Two strictly correlated electrons in a triple dot

In continuous three-dimensional space, the density ρ is a sum of normalized Gaussians ∝ exp(−a|r − R|²) with centres R on the z axis: weight 1 with a = 1 at z = 0, weight 0.5 with a = 4 at z = 1.5 and weight 0.5 with a = 4 at z = 4. At distance d the two electrons repel with 1/d. V is the least mean repulsion of any plan, a joint distribution of their positions with density ρ.

Bounds on V are rounded outwards (lower ones down, upper ones up). Percentages come from the printed numbers.

Let s be the distance from the z axis. Each electron has ⟨z⟩ = 1.375, a variance of 2.98 in z, and ⟨s²⟩ = 0.625. The mean d² is at most about 4(2.98 + 0.625), which would need a fixed centre of mass. As 1/d is falling and convex in d², V ≥ 0.263, which misses by 16% of V (in percentages, the best upper bound below stands for V). Independent electrons would repel by 0.668 (uncertified).

Putting them on opposite sides of the axis keeps ρ and maximizes d² = (z − z′)² + (s + s′)², which leaves a transport problem in the half-plane of (z, s). On a mesh, a plan that pairs cells gives an upper bound. A bilinear Kantorovich potential with u(r) + u(r′) ≤ 1/d everywhere gives V ≥ ∫ρu. Both allow for the curvature of 1/d, at most 2/d³, inside the cells, and for the density beyond the mesh.
cells | V ≥ | V ≤ | gap/V | time
18×6 | 0.282 | 0.318 | 11% | 0.2 s
30×10 | 0.3071 | 0.3151 | 2.6% | 0.5 s
48×16 | 0.31165 | 0.31407 | 0.77% | 4 s
72×24 | 0.31281 | 0.31373 | 0.29% | 34 s
108×36 | 0.31320 | 0.31359 | 0.12% | 330 s

Moving the dots, with their shapes fixed (72×24 cells):
centres | V ≥ | V ≤
0, 0.375, 1 | 0.5406 | 0.5428
0, 0.75, 2 | 0.4425 | 0.4441
0, 2.25, 6 | 0.2402 | 0.2409

The rest is uncertified, from the finest mesh. For an electron at a given z, the table has the density per unit length, the mean number to its left, its partner's mean position and distance, u on and off the axis, and half the Hartree potential on the axis, which an independent partner would give. Only the potentials' slopes are comparable.
z | per length | number to the left | partner's z | distance | u, s = 0 | u, s = 0.7 | ½v_H
−1 | 0.21 | 0.08 | 1.6 | 2.9 | 0.112 | 0.096 | 0.57
−0.5 | 0.44 | 0.24 | 2.0 | 2.9 | 0.174 | 0.159 | 0.70
0 | 0.56 | 0.50 | 2.9 | 3.5 | 0.206 | 0.199 | 0.79
0.5 | 0.45 | 0.76 | 3.1 | 3.4 | 0.239 | 0.231 | 0.84
1 | 0.42 | 0.96 | 3.0 | 3.2 | 0.278 | 0.265 | 0.93
1.5 | 0.62 | 1.23 | −0.7 | 2.8 | 0.282 | 0.239 | 0.99
2 | 0.22 | 1.46 | −0.4 | 2.7 | 0.218 | 0.187 | 0.80
2.5 | 0.01 | 1.50 | −0.4 | 3.1 | 0.157 | 0.137 | 0.62
3 | 0.01 | 1.50 | −0.3 | 3.5 | 0.111 | 0.097 | 0.58
3.5 | 0.21 | 1.54 | −0.2 | 3.9 | 0.076 | 0.065 | 0.69
4 | 0.56 | 1.75 | 0.3 | 3.8 | 0.044 | 0.034 | 0.79
4.5 | 0.21 | 1.96 | 1.1 | 3.5 | 0.007 | −0.002 | 0.62

The plan has a correlation coefficient of −0.47 along the axis and −0.79 across it. Its mean d² is 10.99, against the limit of 14.4, and d has mean 3.274 and spread 0.52. With 0.86 electrons below z = 0.75, both lie on one side of it with probability 0.14; the least possible is 0.14, and independence gives 0.51.